Moments of a positive wave function for a sextic potential in five dimensions

(a) A particle in five dimensions has H = −∇² + V with V = r⁶ − r⁴ − 6r² (ħ²/2m = 1). E₀ is its lowest energy. Enclose E₀ by the method of Handy and Bessis, with no trial state.
(b) E₀ is its lowest energy with angular momentum ℓ = 1. The rest is as in (a).
(c) E₀ is its lowest energy with angular momentum ℓ = 3. The rest is as in (a).

Bounds are rounded outwards (lower ones down, upper ones up). Gaps and percentages come from the rounded numbers as printed.

(a) The ground state has no node, so work among radial states. Here ∇²ψ = ψ″ + 4ψ′/r, with weight r⁴.

The lowest eigenfunction ψ is positive, so μₙ = (r²ⁿ e^(r²/4 − r⁴/4), ψ) are moments of a positive measure; set μ₀ = 1. Moving H onto the test function gives Eμₙ = (H(r²ⁿ e^(r²/4 − r⁴/4)), ψ), which fixes each next moment.

Eμ₀ = 3μ₁/4 − 5μ₀/2 gives μ₁ = (4E + 10)/3. Now μ₁ ≥ 0, that is E ≥ −2.5.

Eμ₁ = −10μ₀ − 9μ₁/2 + 19μ₂/4 gives μ₂ = (16E² + 112E + 300)/57. By Cauchy–Schwarz, μ₀μ₂ − μ₁² ≥ 0, that is −32E² − 148E − 125 ≥ 0. Its real zeros are near −3.51 and −1.1119. It is negative for E ≥ −1.11, so E₀ < −1.11.

Eμ₂ = −28μ₁ − 13μ₂/2 + 35μ₃/4 gives μ₃ = (64E³ + 864E² + 12624E + 29080)/1995. By Cauchy–Schwarz, μ₁μ₃ − μ₂² ≥ 0, that is −128E⁴ − 1488E³ + 10892E² + 70520E + 74225 ≥ 0. Its real zeros are near −15.0, −3.35, −1.4134 and 8.16. It is negative on [−2.5, −1.42], so E₀ > −1.42.

So −1.42 ≤ E₀ ≤ −1.11, a gap of 4.5% of the zero-point energy (6.94). Numerically (uncertified) E₀ ≈ −1.267. On the same scale the lower bounds −2.50 and −1.42 miss it by 18% and 2.2%, and the upper by 2.3%.

(b) Writing ψ = rYf(r), with Y a spherical harmonic, makes f a radial function in 7 dimensions, with ∇²f = f″ + 6f′/r and weight r⁶.

The lowest eigenfunction f is positive, so μₙ = (r²ⁿ e^(r²/4 − r⁴/4), f) are moments of a positive measure; set μ₀ = 1. Moving H onto the test function gives Eμₙ = (H(r²ⁿ e^(r²/4 − r⁴/4)), f), which fixes each next moment.

Eμ₀ = 11μ₁/4 − 7μ₀/2 gives μ₁ = (4E + 14)/11. Now μ₁ ≥ 0, that is E ≥ −3.5.

Eμ₁ = −14μ₀ − 11μ₁/2 + 27μ₂/4 gives μ₂ = (16E² + 144E + 924)/297. By Cauchy–Schwarz, μ₀μ₂ − μ₁² ≥ 0, that is −32E² − 180E + 609 ≥ 0. Its real zeros are near −8.00 and 2.3780. It is negative for E ≥ 2.38, so E₀ < 2.38.

Eμ₂ = −36μ₁ − 15μ₂/2 + 43μ₃/4 gives μ₃ = (64E³ + 1056E² + 23568E + 82152)/12771. By Cauchy–Schwarz, μ₁μ₃ − μ₂² ≥ 0, that is −128E⁴ − 1872E³ + 24420E² + 198072E − 176841 ≥ 0. Its real zeros are near −20.1, −7.13, 0.8161 and 11.8. It is negative on [−3.5, 0.81], so E₀ > 0.81.

So 0.81 ≤ E₀ ≤ 2.38, a gap of 16% of the height above the bottom of the well (9.91). Numerically (uncertified) E₀ ≈ 1.701. On the same scale the lower bounds −3.50 and 0.81 miss it by 52% and 9.0%, and the upper by 6.9%.

(c) Writing ψ = r³Yf(r), with Y a spherical harmonic, makes f a radial function in 11 dimensions, with ∇²f = f″ + 10f′/r and weight r¹⁰.

Eμ₀ = 27μ₁/4 − 11μ₀/2 gives μ₁ = (4E + 22)/27. Now μ₁ ≥ 0, that is E ≥ −5.5.

Eμ₁ = −22μ₀ − 15μ₁/2 + 43μ₂/4 gives μ₂ = (16E² + 208E + 3036)/1161. By Cauchy–Schwarz, μ₀μ₂ − μ₁² ≥ 0, that is −32E² − 244E + 7645 ≥ 0. Its real zeros are near −19.7 and 12.107. It is negative for E ≥ 12.2, so E₀ < 12.2.

Eμ₂ = −52μ₁ − 19μ₂/2 + 59μ₃/4 gives μ₃ = (64E³ + 1440E² + 55824E + 312136)/68499. By Cauchy–Schwarz, μ₁μ₃ − μ₂² ≥ 0, that is −128E⁴ − 2640E³ + 83732E² + 999416E − 7766869 ≥ 0. Its real zeros are near −31.6, −15.9, 5.684 and 21.2. It is negative on [−5.5, 5.6], so E₀ > 5.6.

So 5.6 ≤ E₀ ≤ 12.2, a gap of 36% of the height above the bottom of the well (18.2). Numerically (uncertified) E₀ ≈ 10.02. On the same scale the lower bounds −5.5 and 5.6 miss it by 85% and 24%, and the upper by 12%.